Local energies for the Bose–Hubbard model on a graph of five sites and seven bonds

The bonds ⟨ij⟩ are 1–2, 1–3, 1–4, 2–3, 2–4, 3–4, 4–5. N bosons have H = −Σ t(bᵢ†bⱼ + bⱼ†bᵢ) + Σ U nᵢ(nᵢ − 1)/2. Enclose the lowest eigenvalue E₀ for
  (a) N = 3; t = 3 on 1–4, 2–4, 3–4 and 1 elsewhere; U = −1 on site 4, 20 on site 5 and 2 elsewhere
  (b) N = 3; t = 3; U = 2

Bounds are rounded outwards (lower ones down, upper ones up). Percentages come from the rounded numbers as printed.

(a) Use the symmetric wavefunction ψ of the N positions, labelled by the sites' occupations. A hop from a site with n bosons then carries a factor n. No off-diagonal element is positive, so by Perron–Frobenius some ground state is nonnegative and has every symmetry. Up to the site permutations (1 2 3) and (1 2), the amplitudes (with their weights) are ψ₁ on 30000 (3), ψ₂ on 21000 (18), ψ₃ on 20010 (9), ψ₄ on 20001 (9), ψ₅ on 11100 (6), ψ₆ on 11010 (18), ψ₇ on 11001 (18), ψ₈ on 10020 (9), ψ₉ on 10011 (18), ψ₁₀ on 10002 (9), ψ₁₁ on 00030 (1), ψ₁₂ on 00021 (3), ψ₁₃ on 00012 (3), ψ₁₄ on 00003 (1). The weight w counts the configurations that share an amplitude, times N!/Π nᵢ!. H is symmetric for the squared norm Σ wψ², and ⟨H⟩ = Σ wψ(Hψ)/Σ wψ². On the amplitudes, H acts as
  (Hψ)₁ = 6ψ₁ − 6ψ₂ − 9ψ₃
  (Hψ)₂ = −ψ₁ − ψ₂ − 3ψ₃ − 2ψ₅ − 6ψ₆
  (Hψ)₃ = −3ψ₁ − 6ψ₂ + 2ψ₃ − ψ₄ − 4ψ₆ − 6ψ₈
  (Hψ)₄ = −ψ₃ + 2ψ₄ − 4ψ₇ − 6ψ₉
  (Hψ)₅ = −6ψ₂ − 9ψ₆
  (Hψ)₆ = −6ψ₂ − 2ψ₃ − 3ψ₅ − 2ψ₆ − ψ₇ − 6ψ₈
  (Hψ)₇ = −2ψ₄ − ψ₆ − 2ψ₇ − 6ψ₉
  (Hψ)₈ = −6ψ₃ − 12ψ₆ − 3ψ₈ − 2ψ₉ − 3ψ₁₁
  (Hψ)₉ = −3ψ₄ − 6ψ₇ − ψ₈ − 2ψ₉ − ψ₁₀ − 3ψ₁₂
  (Hψ)₁₀ = −2ψ₉ + 18ψ₁₀ − 3ψ₁₃
  (Hψ)₁₁ = −27ψ₈ − 3ψ₁₁ − 3ψ₁₂
  (Hψ)₁₂ = −18ψ₉ − ψ₁₁ − ψ₁₂ − 2ψ₁₃
  (Hψ)₁₃ = −9ψ₁₀ − 2ψ₁₂ + 20ψ₁₃ − ψ₁₄
  (Hψ)₁₄ = −3ψ₁₃ + 60ψ₁₄
The row sums are −9, −13, −18, −9, −15, −20, −11, −26, −16, 13, −33, −22, 8, 57, so E₀ ≥ −33 (Gershgorin).

For any positive ψ, the lowest level is a weighted average of the entry-by-entry ratios Hψ/ψ, as the overlap of ψ with that nonnegative ground state shows. So the least ratio is a lower bound (Barta), while ⟨H⟩ is an upper bound. ψ = (2, 2, 3, 1, 2, 3, 1, 4, 1, 1, 6, 2, 1, 1) gives Hψ = (−27, −35, −49, −11, −39, −55, −13, −86, −22, 13, −132, −28, 6, 57), with ratios of about −13.5, −17.5, −16.33, −11, −19.5, −18.33, −13, −21.5, −22, 13, −22, −14, 6, 57. The least gives E₀ ≥ −22, and ⟨H⟩ = (−162 − 1260 − 1323 − 99 − 468 − 2970 − 234 − 3096 − 396 + 117 − 792 − 168 + 18 + 57)/(12 + 72 + 81 + 9 + 24 + 162 + 18 + 144 + 18 + 9 + 36 + 12 + 3 + 1) ≤ −17.9301.

ψ = (3, 3, 5, 2, 4, 5, 2, 8, 2, 1, 14, 3, 1, 1) gives Hψ = (−45, −59, −87, −21, −63, −100, −25, −160, −40, 11, −267, −55, 4, 57), with ratios of about −15, −19.67, −17.4, −10.5, −15.75, −20, −12.5, −20, −20, 11, −19.07, −18.33, 4, 57. The least gives E₀ ≥ −20, and ⟨H⟩ = (−405 − 3186 − 3915 − 378 − 1512 − 9000 − 900 − 11520 − 1440 + 99 − 3738 − 495 + 12 + 57)/(27 + 162 + 225 + 36 + 96 + 450 + 72 + 576 + 72 + 9 + 196 + 27 + 3 + 1) ≤ −18.6070.

Hence −20 ≤ E₀ ≤ −18.6070, a gap of 8.9% of the trial energy's depth below the best unsymmetrized configuration (at −3). Numerically (uncertified) E₀ ≈ −19.1123, so the lower bound has 64% of the slack.

(b) Now
  (Hψ)₁ = 6ψ₁ − 18ψ₂ − 9ψ₃
  (Hψ)₂ = −3ψ₁ − 7ψ₂ − 3ψ₃ − 6ψ₅ − 6ψ₆
  (Hψ)₃ = −3ψ₁ − 6ψ₂ + 2ψ₃ − 3ψ₄ − 12ψ₆ − 6ψ₈
  (Hψ)₄ = −3ψ₃ + 2ψ₄ − 12ψ₇ − 6ψ₉
  (Hψ)₅ = −18ψ₂ − 9ψ₆
  (Hψ)₆ = −6ψ₂ − 6ψ₃ − 3ψ₅ − 6ψ₆ − 3ψ₇ − 6ψ₈
  (Hψ)₇ = −6ψ₄ − 3ψ₆ − 6ψ₇ − 6ψ₉
  (Hψ)₈ = −6ψ₃ − 12ψ₆ − 4ψ₈ − 6ψ₉ − 3ψ₁₁
  (Hψ)₉ = −3ψ₄ − 6ψ₇ − 3ψ₈ − 6ψ₉ − 3ψ₁₀ − 3ψ₁₂
  (Hψ)₁₀ = −6ψ₉ − 4ψ₁₀ − 3ψ₁₃
  (Hψ)₁₁ = −27ψ₈ + 6ψ₁₁ − 9ψ₁₂
  (Hψ)₁₂ = −18ψ₉ − 3ψ₁₁ + 2ψ₁₂ − 6ψ₁₃
  (Hψ)₁₃ = −9ψ₁₀ − 6ψ₁₂ + 2ψ₁₃ − 3ψ₁₄
  (Hψ)₁₄ = −9ψ₁₃ + 6ψ₁₄
The row sums are −21, −25, −28, −19, −27, −30, −21, −31, −24, −13, −30, −25, −16, −3, so E₀ ≥ −31.

ψ = (5, 5, 6, 3, 6, 6, 3, 6, 3, 1, 6, 3, 1, 1) gives Hψ = (−114, −140, −150, −66, −144, −165, −72, −168, −75, −25, −153, −72, −28, −3), with ratios −22.8, −28, −25, −22, −24, −27.5, −24, −28, −25, −25, −25.5, −24, −28, −3. The least gives E₀ ≥ −28, and ⟨H⟩ = (−1710 − 12600 − 8100 − 1782 − 5184 − 17820 − 3888 − 9072 − 4050 − 225 − 918 − 648 − 84 − 3)/(75 + 450 + 324 + 81 + 216 + 648 + 162 + 324 + 162 + 9 + 36 + 27 + 3 + 1) ≤ −26.2446.

ψ = (11, 13, 14, 6, 14, 15, 6, 15, 6, 2, 14, 6, 2, 1) gives Hψ = (−294, −340, −371, −138, −369, −402, −153, −402, −159, −50, −375, −150, −53, −12), with ratios of about −26.73, −26.15, −26.5, −23, −26.36, −26.8, −25.5, −26.8, −26.5, −25, −26.79, −25, −26.5, −12. The least gives E₀ ≥ −134/5 = −26.8, and ⟨H⟩ = (−9702 − 79560 − 46746 − 7452 − 30996 − 108540 − 16524 − 54270 − 17172 − 900 − 5250 − 2700 − 318 − 12)/(363 + 3042 + 1764 + 324 + 1176 + 4050 + 648 + 2025 + 648 + 36 + 196 + 108 + 12 + 1) ≤ −26.4115.

Hence −26.8 ≤ E₀ ≤ −26.4115, a gap of 1.5% of the trial energy's depth below the best unsymmetrized configuration (at 0). Numerically E₀ ≈ −26.4358, so the lower bound has 94% of the slack.